Casimir inequalities for the spin-(1, 3/2, 1) Heisenberg isosceles triangular tube

Each cell n ∈ ℤ has spins aₙ, bₙ and cₙ of lengths 1, 3/2 and 1 (ħ = 1), and

H = Σₙ [−2 (aₙ·aₙ₊₁ + bₙ·bₙ₊₁ + cₙ·cₙ₊₁) + 2 (aₙ·bₙ + bₙ·cₙ) + aₙ·cₙ].

Bound the ground-state energy per cell, e, in exact rationals by adding angular momenta.

Bounds and percentage ranges are rounded outwards (lower ends down, upper ends up). The gap and percentages come from the printed bounds.

Averaged over n, let x = ⟨aₙ·aₙ₊₁ + cₙ·cₙ₊₁⟩/2, y = ⟨bₙ·bₙ₊₁⟩, z = ⟨aₙ·bₙ + bₙ·cₙ⟩/2 and u = ⟨aₙ·cₙ⟩, so that e = −4x − 2y + 4z + u. A block here is two groups of spins, with one coupling inside each and one between them. The pairs in a group of total length A add up to [A(A + 1) − Σs(s + 1)]/2, and groups of lengths A ≥ B have a scalar product in [−B(A + 1), AB]. A block's lowest level, averaged over its images under the lattice's symmetries, is a linear inequality on the means, and a linear program combines these.

Single bonds give x ≤ 1, y ≤ 9/4, z ≥ −5/2 and u ≥ −2, so e ≥ −4 − 9/2 − 10 − 2 = −41/2 = −20.5.

Blocks of three spins:
- b₁·(a₁ + c₁) ≥ −3/2×(2 + 1), so z ≥ −9/4 (the last optimum had −5/2).
- (a₁ + b₁ + c₁)² ≥ 3/4 (spin ½ or more) puts its three pairs' sum at or above (3/4 − 2×2 − 15/4)/2, so 2z + u ≥ −7/2 (was −7).
Then e = −4x − 2y + 2z + (2z + u) ≥ −4 − 9/2 − 9/2 − 7/2 = −33/2 = −16.5. An optimal point is x = 1, y = 9/4, z = −9/4, u = 1. Such blocks of four, five or six gain nothing in x, y, z and u alone.

All two-group blocks of up to six among seven consecutive spins (ordered a₁, b₁, c₁, a₂, …), with 10 unknowns, stay at −33/2.

From above, take products of blocks in which two groups at full length are coupled to their least total spin. The projection theorem gives the moments, and a bond between blocks has their product. Periods of 1, 2 and 3 cells were searched.
- Single spins, repeated every cell: point a₁, c₁ up and b₁ down. Then x = 1, y = 9/4, z = −3/2 and u = 1, so e ≤ −27/2 = −13.5.
- Pairs: nothing lower was found.
- Up to four spins: nothing lower was found.

Numerically, weighted clusters of 8 spins certify e ≥ −15.010 (0.4 s for the best cluster tried), and a matrix-product state of bond dimension 32 certifies e ≤ −14.675 (2 s). The gap between the rational bounds −33/2 and −27/2 is 3.00, about 20% of |e| ≈ 14.675. By the numerical bounds, the rational lower bound's own error is 49 to 61% of that gap.

The matrix-product state has x = 0.9487, y = 2.0967, z = −1.9219 and u = 1.0000 (uncertified). Its excess over −33/2 is the sum of each inequality's slack times its multiplier:

inequality | slack | multiplier | product
x ≤ 1 | 0.0513 | 4 | 0.2052
y ≤ 9/4 | 0.1533 | 2 | 0.3066
z ≥ −9/4 | 0.3281 | 2 | 0.6562
2z + u ≥ −7/2 | 0.6562 | 1 | 0.6562

These products, from the rounded means, add up to 1.8242.

With coupling J on the u bonds, e = −4x − 2y + 4z + Ju. Other blocks then matter too:
- With a₁ + c₁ of length 0, 1 or 2, 2 b₁·(a₁ + c₁) + 5 a₁·c₁ is at least 0 − 10 = −10, −5 − 5 = −10 or −9 + 5 = −4, so 4z + 5u ≥ −10.

J | optimal x, y, z, u | e ≥
0 to 2 | 1, 9/4, −9/4, 1 | −35/2 + J
2 to 5 | 1, 9/4, −5/4, −1 | −27/2 − J
5 to 8 | 1, 9/4, 0, −2 | −17/2 − 2J